Relaxation rate of a facilitated spin chain

In equilibrium the sites of an infinite chain independently hold 0 or 1, with probabilities 9/25 and 16/25. Site i is redrawn at rate 1 if at least one of the sets {i + 1} and {i + 2} holds only 1's, and is frozen otherwise. Bound the generator's gap Δ.

All bounds are rounded outwards (lower ones down, upper ones up). The percentage width comes from the printed bounds.

Minus the generator is H = Σhᵢ, where hᵢ = g(1 − average over site i), and the rate g depends on the context, which is written with a dot for that site. A site with 11 on its right is always mobile, so that string can spread to free any site, and only constants are invariant.

On 2 free sites (in parentheses) between fixed ones, the nonzero blocks of H are
(00,01,10,11)01: [[16,−16,0,0], [−9,25,0,−16], [0,0,16,−16], [0,−9,−9,18]]/25, eigenvalues 0, 2/5, 1, 8/5
(00,01,10,11)10 (and 1 more with this spectrum): [[32,−16,−16,0], [−9,25,0,−16], [−9,0,25,−16], [0,−9,−9,18]]/25, eigenvalues 0, 1 (×2), 2
(01,11)00: [[16,−16], [−9,9]]/25, eigenvalues 0, 1

On 3 free sites, the nonzero blocks of H are
(000,001,010,011,100,101,110,111)01: [[16,−16,0,0,0,0,0,0], [−9,41,0,−16,0,−16,0,0], [0,0,32,−16,0,0,−16,0], [0,−9,−9,34,0,0,0,−16], [0,0,0,0,16,−16,0,0], [0,−9,0,0,−9,34,0,−16], [0,0,−9,0,0,0,25,−16], [0,0,0,−9,0,−9,−9,27]]/25, eigenvalues 0, 2/5, 0.465, 1, 1.11, …
(000,001,010,011,100,101,110,111)10 (and 1 more with this spectrum): [[32,−16,−16,0,0,0,0,0], [−9,41,0,−16,0,−16,0,0], [−9,0,41,−16,0,0,−16,0], [0,−9,−9,34,0,0,0,−16], [0,0,0,0,32,−16,−16,0], [0,−9,0,0,−9,34,0,−16], [0,0,−9,0,−9,0,34,−16], [0,0,0,−9,0,−9,−9,27]]/25, characteristic polynomial x(x − 1)²(x − 2)²(625x³ − 3125x² + 4550x − 1888), eigenvalues 0, 0.719, 1 (×2), 1.52, 2 (×2), …
(001,011,101,111)00: [[32,−16,−16,0], [−9,25,0,−16], [−9,0,25,−16], [0,−9,−9,18]]/25, eigenvalues 0, 1 (×2), 2
(010,110)00: [[16,−16], [−9,9]]/25, eigenvalues 0, 1

A short certificate, checked exactly, is M = 0.26{h₁,h₂} + 0.74{h₂,h₃} + {h₁,h₃} + ΣᵢΣ_P aᵢ(P) Pᵢ ≥ 0, where h = ΣP, with one projector P for each context:
context | a₁, a₂, a₃ | 1 − Σa
·01 | 0.77, −0.51, 0.62 | 0.12
·10 | 0.13, 0.34, 0.41 | 0.12
·11 | −0.03, 0.5, 0.41 | 0.12
The anticommutators have total weight 1 at each distance up to 2, as in H², and farther terms commute and have products ≥ 0. So the translates of M add up to at most H² − 0.12H, and Δ ≥ 0.12.

Upper bounds. A test function Σₓe^(ikx)uₓ gives Δ ≤ f/S, its Dirichlet form over its variance, per site. Below, [w] is 1 where the string w occurs and 0 elsewhere. For u = [000000] at k = 0, f sums probability × rate × |change|² over one direction of each move that contributes: 00000(1→0)01 0.0008916 × 9/25 × 4; 00000(1→0)1 0.002477 × 9/25 × 1; 10000(1→0)01 0.001585 × 9/25 × 1. S is the Fourier sum of the covariances at all distances, and both come from unrounded values. The best few distinct bounds from each length of string, with k the best multiple of π/2 or π/3 for each u:
u | mean | covariance at distance 0, 1, … | k | S | f | Δ ≤
[0] | 9/25 | 144/625 | 0 | 144/625 | 78336/390625 | 544/625
[00] | 81/625 | 0.113, 0.0299 | 0 | 67392/390625 | 1596672/9765625 | 308/325
[10] | 144/625 | 0.177, −0.0531 | π | 0.283 | 0.249 | 0.880
[000] | 729/15625 | 0.0445, 0.0146, 0.00387 | 0 | 3977424/48828125 | 14370048/244140625 | 112/155
[100] | 0.0829 | 0.0761, −0.00688, −0.00688 | π/2 | 0.08982 | 0.08018 | 0.893
[0000] | 0.0168 | 0.0165, 0.00576, 0.00189, 0.000502 | 0 | 0.03284 | 0.02119 | 0.646
[00000] | 0.00605 | 0.00601, 0.00214, 0.000747, 0.000246, … | 0 | 0.01241 | 0.007628 | 0.615
[000000] | 0.00218 | 0.00217, 0.000779, 0.000277, 0.0000968, … | 0 | 0.004559 | 0.002746 | 0.603
Optimizing u on 2, 3, 7, 9 sites (2, 4, 64, 256 parameters, 0.4 s) gives Δ ≤ 0.834, 0.649, 0.460, 0.426.

Lower bounds. Let εₘ be the least nonzero level of m consecutive terms with the worst fixed boundary. Terms more than 2 apart commute, so their products are ≥ 0, and ‖h‖ ≤ 1. Squaring the block and adding its translates, as Knabe did, then gives Δ ≥ (mεₘ − 2²)/(m − 2), which no length below makes positive. More flexibly, a semidefinite program makes Σᵢⱼhᵢhⱼ/(m − |i − j|) − γΣhᵢ/m + Y⊗1 − 1⊗Y ≥ 0 on the block, where Y acts on the excited states of m − 1 terms, within each class of strings that they connect. Over all translates Y cancels and only distant products are missing, so H² ≥ γH and Δ ≥ γ.
m | largest matrix | εₘ ≥ | that boundary | unknowns in Y | γ | seconds
3 | 8 | 2/5 | …01 | 19 | 0.159 | 0.02
4 | 16 | 0.3936 | …01 | 91 | 0.284 | 0.04
5 | 32 | 0.3871 | …01 | 395 | 0.335 | 0.1
6 | 64 | 0.3738 | …01 | 1643 | 0.342 | 2
7 | 128 | 0.3676 | …01 | 6699 | 0.345 | 53
8 | 256 | 0.3625 | …01 | – | not run | 0.2

What mattered at m = 6. Each version of that inequality is limited by a worst block state (uncertified), whose products at distance 0, 1, … add up to about the best γ, in units of its energy. With Y = 0 it has 7, 7, 13, 23, 13, 37% of its energy on successive terms, whereas Y forces equal shares.
version | % of its energy in the leading contexts | products by distance | γ
Y = 0 | ·01: 74, ·10: 19, ·11: 7 | 1.000, −0.126, −0.800, 0.029, 0.013, 0.001 | 0.117
no products beyond distance 2 | ·01: 64, ·11: 19, ·10: 17 | 1.000, 0.029, −0.787 | 0.241
full | ·01: 66, ·11: 19, ·10: 15 | 1.000, 0.045, −0.751, 0.028, 0.019, 0.002 | 0.342

So 0.345 ≤ Δ ≤ 0.426, a width of 19% of the upper bound.